A particle in a polyomino of 18 squares

· · · A · ·
B C D E F G
H I J K L M
N O P Q R ·

A to R are unit squares. Bound the lowest eigenvalue λ of the continuum −∇² in the lettered region, with ψ = 0 on its walls. Where is the coarse lower bound's slack?

Bounds are rounded outwards (lower ones down, upper ones up). Gaps come from the printed bounds.

Enlarging the region lowers λ, so the enclosing 6×4 box gives λ ≥ π²(1/36 + 1/16) ≥ 0.8910. Rounding it into a disc of the same area 18 also lowers it (Faber–Krahn), so λ ≥ 2.4048²π/18 ≥ 1.009. Along a wall-to-wall chord of length ℓ, the kinetic energy is at least π²/ℓ² per unit probability. Summed over the axis-parallel chords through a point, 1/ℓ² is 1/36 + 1/16 = 13/144 in E and K; 1/25 + 1/16 = 41/400 in Q; 1/36 + 1/9 = 5/36 in B, C, D, F, H, I, J and L; 1/25 + 1/9 = 34/225 in N, O, P and R; 1/36 + 1/4 = 5/18 in G and M; 1/16 + 1 = 17/16 in A. So λ ≥ 13π²/144 ≥ 0.8910.

The inscribed 5×3 rectangle BCDEFHIJKLNOPQR gives λ ≤ 34π²/225 ≤ 1.492. A better trial state mixes the normalized ground states of three rectangles, each extended by zero: u₁ on BCDEFHIJKLNOPQR (5×3, level 1.492), u₂ on BCDEFGHIJKLM (6×2, level 2.742) and u₃ on AEKQ (1×4, level 10.49). Where they overlap, (∫uᵢuⱼ, ∫∇uᵢ·∇uⱼ) is (0.770, 1.06) for u₁u₂; (0.406, 0.412) for u₁u₃; (0.423, 0.378) for u₂u₃. These are rounded to the safe side, and ψ = 50u₁ + 4u₂ + u₃ has ∫ψ² ≥ 2868.984 and ∫|∇ψ|² ≤ 4252.586, so λ ≤ 1.483.

Hersch's method gives each shared edge its own number p, and adds p∫ψ² over that edge to the energy on one side and −p∫ψ² on the other, which changes nothing in total. Each square then separates into intervals with these Robin coefficients at their ends (∞ at walls), and λ is at least the lowest square's level. The table gives each interval's two coefficients and its ground state, with rounded constants and coordinates measured within the square, and adds up the exact levels, each rounded down.

square | x ends: ground state | y ends: ground state | level ≥
A | (∞, ∞): sin(πx) | (−2.93, ∞): sinh(2.91(1−y)) | 9.869 − 8.485 = 1.384
B | (∞, −0.91): sin(0.515x) | (−0.6, ∞): sin(1.05(1−y)) | 0.265 + 1.108 = 1.373
C | (0.91, −0.31): sin(0.514x + 0.51) | (−0.6, ∞): sin(1.05(1−y)) | 0.264 + 1.108 = 1.372
D | (0.31, −0.2): cos(0.215x − 0.96) | (−0.51, ∞): sin(1.15(1−y)) | 0.046 + 1.333 = 1.379
E | (0.2, 0.66): cos(0.873x − 0.23) | (−0.46, 2.93): sin(0.777(1−y) + 0.26) | 0.761 + 0.603 = 1.364
F | (−0.66, 1.01): sinh(0.533(1−x) + 0.59) | (−0.37, ∞): sin(1.29(1−y)) | −0.285 + 1.668 = 1.383
G | (−1.01, ∞): sinh(0.173(1−x)) | (−0.48, ∞): sin(1.19(1−y)) | −0.031 + 1.407 = 1.376
H | (∞, −0.9): sin(0.542x) | (0.6, 0.6): cos(1.04y − 0.52) | 0.294 + 1.089 = 1.383
I | (0.9, −0.31): sin(0.509x + 0.51) | (0.62, 0.6): cos(1.05y − 0.53) | 0.259 + 1.105 = 1.364
J | (0.31, 0.05): cos(0.578x − 0.49) | (0.62, 0.51): cos(1.01y − 0.55) | 0.334 + 1.029 = 1.363
K | (−0.05, 0.49): cos(0.601x + 0.083) | (0.65, 0.46): cos(1.00y − 0.57) | 0.361 + 1.008 = 1.369
L | (−0.49, 1.58): sin(0.480(1−x) + 0.30) | (0.96, 0.37): cos(1.07y − 0.73) | 0.230 + 1.137 = 1.367
M | (−1.58, ∞): sinh(1.40(1−x)) | (∞, 0.48): sin(1.83y) | −1.956 + 3.340 = 1.384
N | (∞, −0.91): sin(0.515x) | (∞, −0.6): sin(1.05y) | 0.265 + 1.108 = 1.373
O | (0.91, −0.28): sin(0.556x + 0.55) | (∞, −0.62): sin(1.03y) | 0.308 + 1.057 = 1.365
P | (0.28, 0.06): cos(0.565x − 0.46) | (∞, −0.62): sin(1.03y) | 0.319 + 1.057 = 1.376
Q | (−0.06, 0.54): cos(0.620x + 0.096) | (∞, −0.65): sin(0.990y) | 0.384 + 0.979 = 1.363
R | (−0.54, ∞): sin(1.12(1−x)) | (∞, −0.96): sin(0.345y) | 1.259 + 0.119 = 1.378

Hence λ ≥ 1.363, set by J and Q. Subdividing tightens this. Each row below uses the optimal p on its grid for the lower bound, and Rayleigh–Ritz with piecewise biquadratic functions for the upper one. Graded parts grow as 1:3:5:… from both ends.

parts per side | numbers p | functions | lower | upper | gap/upper | time
1 | 26 | 53 | 1.369 | 1.409 | 2.8% | 7 ms
2 equal | 124 | 249 | 1.379 | 1.404 | 1.8% | 30 ms
4 equal | 536 | 1073 | 1.390 | 1.402 | 0.86% | 60 ms
8 equal | 2224 | 4449 | 1.3954 | 1.4004 | 0.36% | 0.2 s
8 graded | 2224 | 4449 | 1.3975 | 1.4000 | 0.18% | 0.2 s
16 graded | 9056 | 18113 | 1.39916 | 1.39985 | 0.049% | 1.0 s

The certificate's 1.363 closes 91% of the gap between Faber–Krahn's 1.009 and the upper bound 1.39985.

With undivided squares, the best p makes all 18 levels equal, and their Lagrange multipliers act as probabilities. On the best trial state the 18 inequalities have a total slack of 1.39985 − 1.369 ≈ 0.031. The shares, uncertified, are:

square | multiplier | trial probability | slack
J | 20.2% | 21.0% | 0.7%
K | 18.2% | 18.0% | 1.0%
I | 11.2% | 12.1% | 0.2%
E | 8.4% | 7.5% | 47.9%
D | 7.1% | 7.2% | 6.0%
P | 6.2% | 6.5% | 0.1%
L | 7.1% | 6.3% | 27.6%
Q | 5.4% | 5.3% | 0.7%
C | 3.6% | 3.9% | <0.1%
O | 3.6% | 3.8% | <0.1%
F | 3.1% | 2.7% | 3.0%
H | 1.9% | 2.1% | <0.1%
R | 1.5% | 1.4% | 3.9%
B, N (each) | 0.6% | 0.7% | <0.1%
M | 0.6% | 0.4% | 4.0%
G | 0.4% | 0.3% | 0.4%
A | 0.3% | 0.1% | 4.5%